Blume–Emery–Griffiths model on the half-garnet lattice, with J₁, J₂, K₁, h and D

The infinite half-garnet lattice has sites (3,0,−2), (2,1,0), (−2,3,0), (0,2,1), (1,0,2), (0,−2,3), repeated with periods (4,4,4), (4,−4,4) and (−4,4,4), with metric R² = x² + y² + z². Each site has a spin S = 0 or ±1, and H = Σ J SᵢSⱼ + Σ K Sᵢ²Sⱼ² + Σ D Sᵢ² − Σ h Sᵢ, counting each pair once, with couplings labelled by symmetry class.

class | R² | example | pairs per site
1 | 6 | (2,1,0) to (0,2,1) | 2
2 | 20 | (2,1,0) to (−2,3,0) | 2

Bound the ground-state energy per site, E₀, for (J₁, J₂, K₁, h, D) = (5, 1, 5, 1, 4), (4, −1, 1, 6, −1) and (3, 1, −1, 2, 2).

With spatial averages M = ⟨S⟩, Q = ⟨S²⟩, C = ⟨SᵢSⱼ⟩ and X = ⟨Sᵢ²Sⱼ²⟩, the energy per site is E = 2J₁C₁ + 2J₂C₂ + 2K₁X₁ − hM + DQ. An inequality that holds in every state of a small cluster can be averaged over all the cluster's symmetry images. That makes it a linear constraint on these moments in any configuration, periodic or not. Below, a, b, c, … are the values on a cluster's sites, in order, and brackets give the classes of their pairs. Each step adds a constraint that the last optimum violates, and minimizes E again. The steps were picked from a wider search, with the final certificate known.

For (5, 1, 5, 1, 4), E = −M + 4Q + 10C₁ + 2C₂ + 10X₁. Term by term, E ≥ −13 at the moments (M, Q, C₁, C₂, X₁) = (1, 0, −1, −1, 0).
On the site a (2,1,0), the integer N = a has ⟨N⟩ = M and ⟨N²⟩ = Q, so N(N−1) ≥ 0 gives L₁ = −M + Q ≥ 0. It was −1 at the last optimum; now linear programming gives E ≥ −12 at (0, 0, −1, −1, 0).
On (2,1,0), (−2,3,0) [in class 2], (a+b)(a+b+1) ≥ 0 gives L₂ = M + Q + C₂ ≥ 0. It was −1; now E ≥ −21/2 at (1/2, 1/2, −1, −1, 0).
On (2,1,0), (0,2,1) [in class 1], (a+b)(a+b−1) ≥ 0 gives L₃ = −M + Q + C₁ ≥ 0. It was −1; now E ≥ −8 at (0, 1, −1, −1, 0).
On the sites of L₃, ab + a²b² ≥ 0 in all 3² states, so L₄ = C₁ + X₁ ≥ 0. It was −1; now E ≥ −1/2 at (1/2, 1/2, 0, −1, 0).
On the sites of L₂, (a+b)(a+b−1) ≥ 0 gives L₅ = −M + Q + C₂ ≥ 0. It was −1; now E ≥ 0 at (0, 0, 0, 0, 0).
The certificate is E = (3/2)L₂ + 2L₃ + 8L₄ + (1/2)L₅ + 2X₁, in which no term is negative. From above, a search of periodic cells suggests S = 0 everywhere. Per cell SᵢSⱼ sums to 0 over 12 and 0 over 12 pairs, which matches the optimum, so E₀ = 0.
Relative to the ordering energy (a uniformly random configuration’s energy minus this one’s), 64/9, the gap went 183%, 169%, 148%, 113%, 7.0%, 0, and dropping one constraint reopens it to 14% (L₂), 113% (L₄) or 7.0% (L₅). Dropping just L₃ costs nothing. For general couplings the multipliers are (D − h)/2 on L₂, D − 2J₂ on L₃, 2J₁ + 2J₂ − D on L₄, (4J₂ + h − D)/2 on L₅ and 2K₁ + D − 2J₁ − 2J₂ on X₁. Varying h alone, the proof holds for 0 ≤ h ≤ 4.

For (4, −1, 1, 6, −1), E = −6M − Q + 8C₁ − 2C₂ + 2X₁. With L₁ to L₅, E ≥ −9 at (1, 1, 0, 1, 0).
On the sites of L₃, −a² − b² + a²b² ≥ −1 in all 3² states, so L₆ = 1 − 2Q + X₁ ≥ 0. It was −1, but (0, 1, −1, 1, 1) still reaches −9.
On the equilateral triangle a (2,1,0), b (0,2,1), c (1,0,2) [all pairs in class 1], (a+b+c)(a+b+c−1) ≥ 0 gives L₇ = −M + Q + 2C₁ ≥ 0. It was −1; now E ≥ −7 at (1, 1, 0, 1, 1).
On the sites of L₃, −a − b + a² + b² + ab − a²b² ≥ 0 in all 3² states, so L₈ = −2M + 2Q + C₁ − X₁ ≥ 0. It was −1; now E ≥ −17/3 at (1/3, 1, −1/3, 1, 1).
The certificate is E + 17/3 = (10/3)L₆ + (10/3)L₇ + (4/3)L₈ + (1/3)(1 − Q) + 2(1 − C₂). Take S = −1 where y ≡ 1 mod 2; otherwise S = +1 (6-site cell). Per cell SᵢSⱼ sums to −4 over 12 and 12 over 12 pairs, which matches the optimum, so E₀ = −17/3.
Relative to the ordering energy, 2/9 + 17/3 = 53/9, the gap went 57%, 57%, 23%, 0, and dropping one constraint reopens it to 57% (L₆), 57% (L₇) or 23% (L₈). As M = 1/3 − (2/3)L₆ + (1/3)L₇ − (2/3)L₈ + (1/3)(1 − Q), any configuration within ε of E₀ has 1/3 − (1/2)ε ≤ M ≤ 1/3 + ε.

For (3, 1, −1, 2, 2), E = −2M + 2Q + 6C₁ + 2C₂ − 2X₁. With L₁ to L₈, E ≥ −5 at (0, 1, −1/2, −1, 1).
On (2,1,0), (−2,3,0), (0,2,1) [ac, bc in class 1; ab in 2], (a+b+c)(a+b+c−1) ≥ 0 gives L₉ = −3M + 3Q + 4C₁ + 2C₂ ≥ 0. It was −1; now E ≥ −14/3 at (−1/3, 1, −2/3, −2/3, 1).
On the sites of L₉, (a+b+c)(a+b+c+1) ≥ 0 gives L₁₀ = 3M + 3Q + 4C₁ + 2C₂ ≥ 0. It was −2; now E ≥ −4 at (0, 1, −1/2, −1/2, 1).
On the sites of L₉, a² + b² + 2c² + 2ab + 2ac + 2bc − a²c² − b²c² ≥ 0 in all 3³ states, so L₁₁ = 2Q + 2C₁ + C₂ − X₁ ≥ 0. It was −1/2; now E ≥ −10/3 at (1/3, 1, −1/3, −1/3, 1).
On the tetrahedron a (4,2,−1), b (2,1,0), c (−2,3,0), d (0,2,1) [ab, bd, cd in 1; ad, bc in 2; ac in a further class 4′, with R² = 38], N = a+2b+c+2d has ⟨N⟩ = 6M and ⟨N²⟩ = 10Q + 16C₁ + 8C₂ + 2C₄′, so (N−1)(N−2) ≥ 0 gives 1 − 9M + 5Q + 8C₁ + 4C₂ + C₄′ ≥ 0. On a (3,0,−2), b (4,2,−1), c (2,1,0), d (0,2,1), e (1,0,2) [ab, ac, bc, cd, ce, de in 1; ae, bd in 2; ad, be in a further class 3, with R² = 22], N = a+b+2c+d+e has ⟨N⟩ = 6M and ⟨N²⟩ = 8Q + 20C₁ + 4C₂ + 4C₃, so (N−1)(N−2) ≥ 0 gives 1 − 9M + 4Q + 10C₁ + 2C₂ + 2C₃ ≥ 0. On a (−3,−4,−2), b (3,0,−2), c (−4,2,−1), d (−2,−5,0), e (2,1,0), f (1,0,2), g (0,−2,3) [ad, be, ef, fg in 1; bf in 2; dg, eg in 3; ag, bg, cf, df in a further class 4, with R² = 38; ac, ce in 4′; af, cg in a further class 5′, with R² = 48; ab, de in a further class 6, with R² = 52; bc, cd in a further class 7, with R² = 54; ae, bd in a further class 7′, with R² = 54], N = b+c+f+g−a−d−e has ⟨N⟩ = M and ⟨N²⟩ = 7Q + 2C₂ − 4C₃ − 4C₄′, so N(N−1) ≥ 0 gives −M + 7Q + 2C₂ − 4C₃ − 4C₄′ ≥ 0. Adding these three with weights 4, 2 and 1 cancels C₃ and C₄′ and leaves L₁₂ = 6 − 55M + 35Q + 52C₁ + 22C₂ ≥ 0. It was −2; now E ≥ −56/17 at (5/17, 1, −6/17, −5/17, 1).
On the sites of L₇, 2a² + 2b² + 2c² + 3ab + 3ac + 3bc − a²b² − a²c² − b²c² ≥ 0 in all 3³ states, so L₁₃ = 2Q + 3C₁ − X₁ ≥ 0. It was −1/17; now E ≥ −538/165 at (49/165, 1, −1/3, −1/3, 1).
The certificate is E + 538/165 = (6/5)L₁₁ + (2/55)L₁₂ + (94/165)L₁₃ + (464/165)(1 − Q) + (38/165)(1 − X₁). Take S = −1 where x − z ≡ 2, 7, 13 mod 16; otherwise S = +1 (12-site cell). Per cell SᵢSⱼ sums to −8 over 24 and −8 over 24 pairs, and the moments are (1/6, 1, −1/3, −1/3, 1), so −538/165 ≤ E₀ ≤ −3. The gap, (2/55)·(43/6) = 43/165, comes from L₁₂ = 43/6. The search did not close it.
Relative to the ordering energy, 4/9 + 3 = 31/9, the gap went 58%, 48%, 29%, 9.7%, 8.5%, 7.6%, and dropping one constraint widens it to 19% (L₁₁), 9.7% (L₁₂) or 8.5% (L₁₃). The simpler choice of S = −1 where x − y − z ≡ 3 mod 4; otherwise S = +1 (6-site cell) has moments (0, 1, 0, −1, 1), so the certificate's nonzero terms are L₁₂ = 19 and L₁₃ = 1, and it lies (2/55)·19 + (94/165)·1 = 208/165 above the lower bound.

The searches whose results were kept took 0.4 s.